Stark shift of HSrBr at 20 kV/cm

Treat HSrBr as a rigid rotor with principal axes a, b and c, ignoring nuclear spin. Its calculated dipole (B3LYP/def2-TZVPPD) is 3.93 D along the a axis and 4.82 D along the b axis. With no angular momentum about the field, a state is a function of the field's direction n = (x, y, z) in the frame (a, b, c). In GHz, with its rounded rotational constants, a coupling of 0.5034 per D·kV/cm and L = −i n×∇ on the unit sphere,

H = 205.8 L_x² + 1.521 L_y² + 1.51 L_z² − 39.6x − 48.5y.

Bound its lowest eigenvalue E, and how well 20 kV/cm orients the dipole. All claims are about this model, not about experiment.

Bounds, including derived ones and any figure marked "at least", are rounded outwards (lower ones down, upper ones up), and the field term's minimum is rounded down. Gaps and percentages come from the printed bounds.

The field term alone gives E ≥ −62.6132. To use the kinetic energy, take Barta's bound E ≥ min Hψ/ψ with ψ = exp(k·n). The linear part of this local energy is (3.031k_x − 39.6)x + (207.31k_y − 48.5)y, when k_z = 0, and the rest is −205.8(n×k)_x² − 1.521(n×k)_y² − 1.51(n×k)_z². Cancelling the linear part, with k ≈ (13.1, 0.234, 0), proves E ≥ −271, worse than before. The better choice k = (2.5, 0.22, 0) has

Hψ/ψ ≈ −32.023x − 2.892y − 0.073x² + 1.661xy − 9.438y² − 19.467z².

Add 19.47(x² + y² + z² − 1), which is zero, and complete the squares:

19.4(x + 0.04282y − 0.8255)² + 9.997(y − 0.07606)² + 0.00303z² − 32.744.

Done in exact fractions, this gives E ≥ −32.75.

From above, k = (3.3, 0.22, 0) has |⟨n⟩| = coth 2|k| − 1/(2|k|) = 0.8488240, with |k| = 3.307325, and energy (0.8488240/3.307325)(1.5155·3.3² + 103.655·0.22² − 39.6·3.3 − 48.5·0.22). Hence E ≤ −30.754.

For a convergent ladder, keep the spherical harmonics up to J, and within the rest replace the field term by its minimum, about −62.6132. That lowers H and leaves only shell J + 1 coupled; higher shells lie above 1.51(J + 2)(J + 3) − 62.6132. At J = 0 the coupled levels solve E = −39.6²/[3(−59.58 − E)] − 48.5²/[3(144.70 − E)], the rest of shell 1 lies at 144.71, and the bound is the least of all these.

J | lower | Ritz (upper) | gap/|E| | time
0 | −68 | 0 | 221% | 5 ms
1 | −62 | −23 | 127% | 5 ms
2 | −53 | −29 | 78% | 6 ms
3 | −42 | −30 | 39% | 6 ms
4 | −30.93 | −30.76 | 0.55% | 8 ms
5 | −30.7846 | −30.7827 | 0.0062% | 8 ms
6 | −30.783537 | −30.783512 | 8.1×10⁻⁵% | 10 ms
7 | −30.783529 | −30.783528 | 3.2×10⁻⁶% | 10 ms

So the exponentials miss E by 6.4% from below and 0.096% from above, and the ladder passes them at J = 4 and J = 4. Second-order perturbation theory, −(39.6²/3.031 + 48.5²/207.31)/3 = −176, is too low by at least 140. Harmonic libration about the field, with quanta 13.75 and 124.7, gives half their sum less 62.6132, or 6.61, too high by at least 37. Taken alone, the dipole along a gives [−29.417, −29.416] and the dipole along b gives [−3.9854, −3.9853]; their sum is too low by at least 2.6.

E is concave in the field, and its slope against the relative field is −√(39.6² + 48.5²)⟨cos⟩, for the angle between dipole and field. At 19.8 and 20.2 kV/cm it is at least −30.42074 and −31.14674, against at most −30.78352 midway. So (−30.42074 + 30.78352)/0.01 ≤ √(39.6² + 48.5²)⟨cos⟩ ≤ (−30.78352 + 31.14674)/0.01, and for HSrBr ⟨cos⟩ lies in [0.57939, 0.58011]. The last Ritz state has ⟨n⟩ = (0.845, 0.059, 0), uncertified, for a dipole along (0.632, 0.775, 0). The next eigenvalue of this H, 3.031 above E without a field, lies in [−12.41058, −12.41048] by the last row's matrices, which is 18.3729 to 18.3731 above it.

Gaps and ratios use the printed bounds unless stated. Intermediate decimals and uncertified values are each rounded from full precision, but the libration estimate uses the printed ones. The comparisons with E use the table's best bounds, which are tighter than the worked exponentials'.